Moment hierarchy for the transverse-field Ising ferromagnet on the bond-decorated Union Jack lattice, J = (−1, −1, −1), h = 2

Spins 1/2 with Pauli matrices X, Y, Z sit on the infinite Union Jack lattice with an extra site on every bond. Its 2D cell has eight sites (A, B, C1, C2, D1 to D4), and C1(−1,0) is C1 shifted by (−1,0) cells. Each cell's twelve bonds form three symmetry classes:
class 1, J₁ = −1: A–C1, A–C1(−1,0), A–C2, A–C2(0,1) (making a connected net)
class 2, J₂ = −1: A–D1, A–D2, A–D3, A–D4(−1,−1) (making four-arm stars)
class 3, J₃ = −1: B–D1, B–D2(0,1), B–D3(1,0), B–D4 (making four-arm stars)
H = Σ J ZᵢZⱼ − h Σ Xᵢ counts each bond once, with h = 2. Bound the ground-state energy per site, e.

Bounds and proved ranges are rounded outwards (lower ends down, upper ends up). Gaps and percentages come from the printed numbers.

Let z₁, z₂, z₃ be the means of ⟨ZZ⟩ over each class and x(A), x(B), x(C), x(D) those of ⟨X⟩ over each letter's sites. Then e = −0.5 z₁ − 0.5 z₂ − 0.5 z₃ − 0.25 x(A) − 0.25 x(B) − 0.5 x(C) − x(D). Squares give a first bound. Products are symmetrized, so that anticommuting strings cancel, and a string outside H is bounded by ±1.
Call A site 0 and C1, C2, C1(−1,0), C2(0,1), D1, D2, D3, D4(−1,−1) sites 1 to 8, with T₁ = Z₀Z₁+Z₀Z₂+Z₀Z₃+Z₀Z₄, T₂ = Z₀Z₅+Z₀Z₆+Z₀Z₇+Z₀Z₈ and T₃ = X₀. For V = −1.2 + 0.1 T₁ + 0.1 T₂ + T₃,
  0 ≤ V² = 1.44 − 0.24 T₁ − 0.24 T₂ − 2.4 T₃ + 0.01 T₁² + 0.02 T₁T₂ + 0.2 T₁T₃ + 0.01 T₂² + 0.2 T₂T₃ + T₃².
On average T₁ = 4z₁, T₂ = 4z₂, T₃ = x(A), T₁² ≤ 16, T₁T₂ ≤ 16, T₁T₃ = 0, T₂² ≤ 16, T₂T₃ = 0 and T₃² = 1, so −0.96 z₁ − 0.96 z₂ − 2.4 x(A) ≥ −3.08.
Call B site 0 and D1, D4, D2(0,1), D3(1,0) sites 1 to 4, with T₁ = Z₀Z₁+Z₀Z₂+Z₀Z₃+Z₀Z₄ and T₂ = X₀. For V = −1.3 + 0.2 T₁ + T₂,
  0 ≤ V² = 1.69 − 0.52 T₁ − 2.6 T₂ + 0.04 T₁² + 0.4 T₁T₂ + T₂².
On average T₁ = 4z₃, T₂ = x(B), T₁² ≤ 16, T₁T₂ = 0 and T₂² = 1, so −2.08 z₃ − 2.6 x(B) ≥ −3.33.
Call C1 site 0 and A, A(1,0) sites 1 to 2, with T₁ = Z₀Z₁+Z₀Z₂ and T₂ = X₀. For V = −1.3 + 0.4 T₁ + T₂,
  0 ≤ V² = 1.69 − 1.04 T₁ − 2.6 T₂ + 0.16 T₁² + 0.8 T₁T₂ + T₂².
On average T₁ = 2z₁, T₂ = x(C), T₁² ≤ 4, T₁T₂ = 0 and T₂² = 1, so −2.08 z₁ − 2.6 x(C) ≥ −3.33.
Call D1 site 0 and A, B sites 1 to 2, with T₁ = Z₀Z₁, T₂ = Z₀Z₂ and T₃ = X₀. For V = −1.3 + 0.4 T₁ + 0.3 T₂ + T₃,
  0 ≤ V² = 1.69 − 1.04 T₁ − 0.78 T₂ − 2.6 T₃ + 0.16 T₁² + 0.24 T₁T₂ + 0.8 T₁T₃ + 0.09 T₂² + 0.6 T₂T₃ + T₃².
On average T₁ = z₂, T₂ = z₃, T₃ = x(D), T₁² = 1, T₁T₂ ≤ 1, T₁T₃ = 0, T₂² = 1, T₂T₃ = 0 and T₃² = 1, so −1.04 z₂ − 0.78 z₃ − 2.6 x(D) ≥ −3.18.
Multiplying by 5/48, 5/52, 5/26 and 5/13 and adding gives e ≥ −2.5045.

Any state bounds e from above. These repeat a unit along the given cell vectors, perhaps with commuting or disjoint gates on top, so that interval arithmetic can evaluate them on the infinite lattice.
optimized unit | repeated by | e ≤
eight unentangled spins | (1,0) (0,1) | −2.2470
eight spins with 12 commuting gates exp(−iθSᶻSᶻ), one a bond, in local axes | (1,0) (0,1) | −2.2656
one 16-site cluster | (1,1) (1,−1) | −2.2625
one 16-site cluster joined by three 4-site gates | (1,1) (1,−1) | −2.2681

The matrix ⟨P†Q⟩ over any list of operators is positive semidefinite in every state. A ground state averaged over symmetries keeps its energy, so entries can be equated under translations and 8 point operations, and many vanish or coincide by spin symmetries and time reversal. Optimizing over the remaining entries, or moments, is a semidefinite program, whose dual certificate is verified in interval arithmetic. Lists are centred on A, B, C1 and D1, with 1 included, and reach is the sum of an operator's sites' distances from the centre, in bonds. For example, with A, C1, D1, C2 as sites 0 to 3, the matrix's real part includes
P \ Q | Z₀ | Z₁ | Z₂ | Z₃ | iY₀
Z₀ | 1 | z₁ | z₂ | z₁ | x(A)
Z₁ | z₁ | 1 | ⟨Z₁Z₂⟩ | ⟨Z₁Z₃⟩ | 0
Z₂ | z₂ | ⟨Z₁Z₂⟩ | 1 | ⟨Z₂Z₃⟩ | 0
Z₃ | z₁ | ⟨Z₁Z₃⟩ | ⟨Z₂Z₃⟩ | 1 | 0
iY₀ | x(A) | 0 | 0 | 0 | 1

rung | operators added (how many at each centre) | moments | e ≥ | relative gap to −2.2681 | seconds
1 | X, Y, Z to reach 1 (27+15+9+9); H's own bond strings to reach 1 (8+4+2+2) | 56 | −2.3517 | 3.7% | <0.1
2 | X, Y, Z to reach 3 (147+99+87+63); H's own bond strings to reach 5 (56+36+30+22) | 629 | −2.3008 | 1.4% | 0.5
3 | other Pauli strings on bonds to reach 1 (64+32+16+16) | 1204 | −2.2792 | 0.49% | 1
4 | X, Y, Z to reach 5 (363+315+279+219); H's own bond strings to reach 7 (80+56+88+64); other Pauli strings on bonds to reach 3 (128+64+128+96) | 4098 | −2.2748 | 0.30% | 30

Starting from rung 3's −2.2792, each group of operators is either dropped or extended by one shell, and the extensions' gains were used to choose rung 4:
operators | e ≥ if dropped | next reach (how many) | moments | e ≥ if extended
X, Y, Z | −2.3176 | 4 (195+147+219+165) | 1731 | −2.2775
H's own bond strings | −2.2795 | 7 (80+56+88+64) | 1507 | −2.2791
other Pauli strings on bonds | −2.3008 | 3 (128+64+128+96) | 2208 | −2.2763
Dropping X, Y, Z costs most, 0.0384 or 346% of that rung's gap. Of the extensions that were run, that of other Pauli strings on bonds gains most, 0.0029 or 26% of that rung's gap.

Rung 4 raises the −2.5045 worked out above to −2.2748, with a separate certificate that isn't printed. So −2.2748 ≤ e ≤ −2.2681, which is 0.0211 to 0.0278 below the unentangled state's −2.2470. Quantum Monte Carlo on 800 sites at temperature 1/10 gives an uncertified −2.2687 ± 0.0006. Minimizing and maximizing a mean under rung 3 and e ≤ −2.2681 bounds it too.
symmetry-averaged mean | rung 4, uncertified | best trial state | proved range
z₁ | 0.593 | 0.608 | 0.429 to 0.730
z₂ | 0.550 | 0.557 | 0.411 to 0.670
z₃ | 0.489 | 0.493 | not run
x(A) | 0.448 | 0.416 | not run
x(B) | 0.688 | 0.680 | not run
x(C) | 0.760 | 0.750 | not run
x(D) | 0.795 | 0.790 | 0.701 to 0.877
ZZ on A–B (2 steps) | 0.600 | not run | 0.370 to 0.784
ZZ on A–A(1,0) (2 steps) | 0.759 | not run | 0.501 to 0.920
ZZ on A–D1(−1,0) (3 steps) | 0.510 | not run | 0.331 to 0.652
ZZ on A–D4 (3 steps) | 0.509 | not run | not run
ZZ on A–A(1,1) (4 steps) | 0.752 | not run | not run

At other values of h, rung 3 and a state with commuting gates, its repeating unit and angles chosen afresh for each row, give these bounds, beside some of the rung's uncertified means:
h | e ≥ | e ≤ | relative gap | x(A) | x(B) | x(C) | x(D) | ZZ on A–B
0.5 | −1.5524 | −1.5522 | 0.013% | 0.07 | 0.13 | 0.24 | 0.24 | 0.99
1 | −1.7054 | −1.7041 | 0.076% | 0.15 | 0.29 | 0.46 | 0.46 | 0.94
1.5 | −1.9511 | −1.9451 | 0.31% | 0.28 | 0.49 | 0.63 | 0.65 | 0.82
2.5 | −2.6796 | −2.6579 | 0.82% | 0.68 | 0.85 | 0.88 | 0.90 | 0.31
3 | −3.1345 | −3.1235 | 0.35% | 0.85 | 0.93 | 0.95 | 0.96 | 0.10
4 | −4.0965 | −4.0931 | 0.083% | 0.93 | 0.97 | 0.98 | 0.98 | 0.03